A relativistic kinetic energy with a quartic potential in three dimensions

(a) A particle in three dimensions has H = √(p² + M²) + V with M = 0 and V = 9r⁴ (ħ = c = 1). Enclose its lowest energy E₀.
(b) As in (a), with M = 2.

Bounds are rounded outwards (lower ones down, upper ones up), and Kato's constant is rounded down. Gaps and percentages come from the rounded numbers as printed.

(a) As e^(−t|p|) preserves positivity, Barta's |p| ≥ (|p|φ)/φ holds for φ > 0. On the Poisson kernel b(b² + r²)^(−2), and on its integral over b, |p| acts as −∂/∂b.

Kato's inequality has the constant 2/π > 5/8 here, so |p| ≥ (5/8)/r. With U = V + (5/8)/r,
  r(U − 5/3) = 9r⁵ − 5r/3 + 5/8 = r(r − 5/12)²(9r² + 15r/2 + 75/16) + (125/48)(r − 381/800)² + 2813/81920 ≥ 0
so E₀ ≥ 5/3 > 1.666.

φ = (1/4 + r²)^(−1) gives |p| ≥ 1/(1/4 + r²). With U = V + 1/(1/4 + r²),
  (4r² + 1)(U − 5/2) = 36r⁶ + 9r⁴ − 10r² + 3/2 = (r² − 1/4)²(36r² + 23) + 4(r² − 1/8)² + r²/4 ≥ 0
so E₀ ≥ 5/2 = 2.5.

φ = (4/9 + r²)^(−2) gives |p| ≥ (2 − 3r²/2)/(4/9 + r²). With U = V + (2 − 3r²/2)/(4/9 + r²),
  (9r² + 4)(U − 23/8) = 81r⁶ + 36r⁴ − 315r²/8 + 13/2 = (r² − 1/4)²(81r² + 333/16) + (891/16)(r² − 11/36)² ≥ 0
so E₀ ≥ 23/8 = 2.875.

Upper bound. The state ψ = e^(−a²r²/2) has ⟨H⟩ = 2a/√π + 135/(4a⁴). That is least near a = 2.60, and a = 5/2 gives E₀ ≤ 5/√π + 108/125 < 3.685.

So 2.875 ≤ E₀ ≤ 3.685, a gap of 22% of the height above M + min V (3.66). Numerically (uncertified) E₀ ≈ 3.6596. On the same scale the lower bounds 1.666, 2.500 and 2.875 miss it by 54%, 32% and 21%, and the upper by 0.69%.

(b) By Cauchy–Schwarz, √(p² + M²) ≥ k|p| + M√(1 − k²) for 0 ≤ k ≤ 1.

Kato's inequality has the constant 2/π > 5/8 here, so |p| ≥ (5/8)/r. With k = 3/5 and U = V + (3/5)((5/8)/r),
  r(U − 9/8) = 9r⁵ − 9r/8 + 3/8 = (r − 2/5)²(9r³ + 36r²/5 + 108r/25 + 288/125) + 27r/1000 + 159/25000 ≥ 0
so E₀ ≥ 9/8 + 8/5 = 109/40 > 2.72.

φ = (1/4 + r²)^(−1) gives |p| ≥ 1/(1/4 + r²). With k = 4/5 and U = V + (4/5)(1/(1/4 + r²)),
  (4r² + 1)(U − 17/8) = 36r⁶ + 9r⁴ − 17r²/2 + 43/40 = 36r²(r² − 1/4)² + (215/8)(r² − 1/5)² + r⁴/8 ≥ 0
so E₀ ≥ 17/8 + 6/5 = 133/40 > 3.32.

φ = (4/9 + r²)^(−2) gives |p| ≥ (2 − 3r²/2)/(4/9 + r²). With k = 4/5 and U = V + (4/5)((2 − 3r²/2)/(4/9 + r²)),
  (9r² + 4)(U − 12/5) = 81r⁶ + 36r⁴ − 162r²/5 + 24/5 = (r² − 1/4)²(81r² + 153/2) + 63r²/80 + 3/160 ≥ 0
so E₀ ≥ 12/5 + 6/5 = 18/5 = 3.6.

Upper bound. The state ψ = e^(−a²r²/2) has ⟨H⟩ ≤ √(3a²/2 + 4) + 135/(4a⁴), by concavity of the root. That is least near a = 2.65, and a = 8/3 gives E₀ ≤ 2√33/3 + 10935/16384 < 4.50.

So 3.60 ≤ E₀ ≤ 4.50, a gap of 38% of the height above M + min V (2.34). Numerically (uncertified) E₀ ≈ 4.338. On the same scale the lower bounds 2.72, 3.32 and 3.60 miss it by 69%, 44% and 32%, and the upper by 6.9%.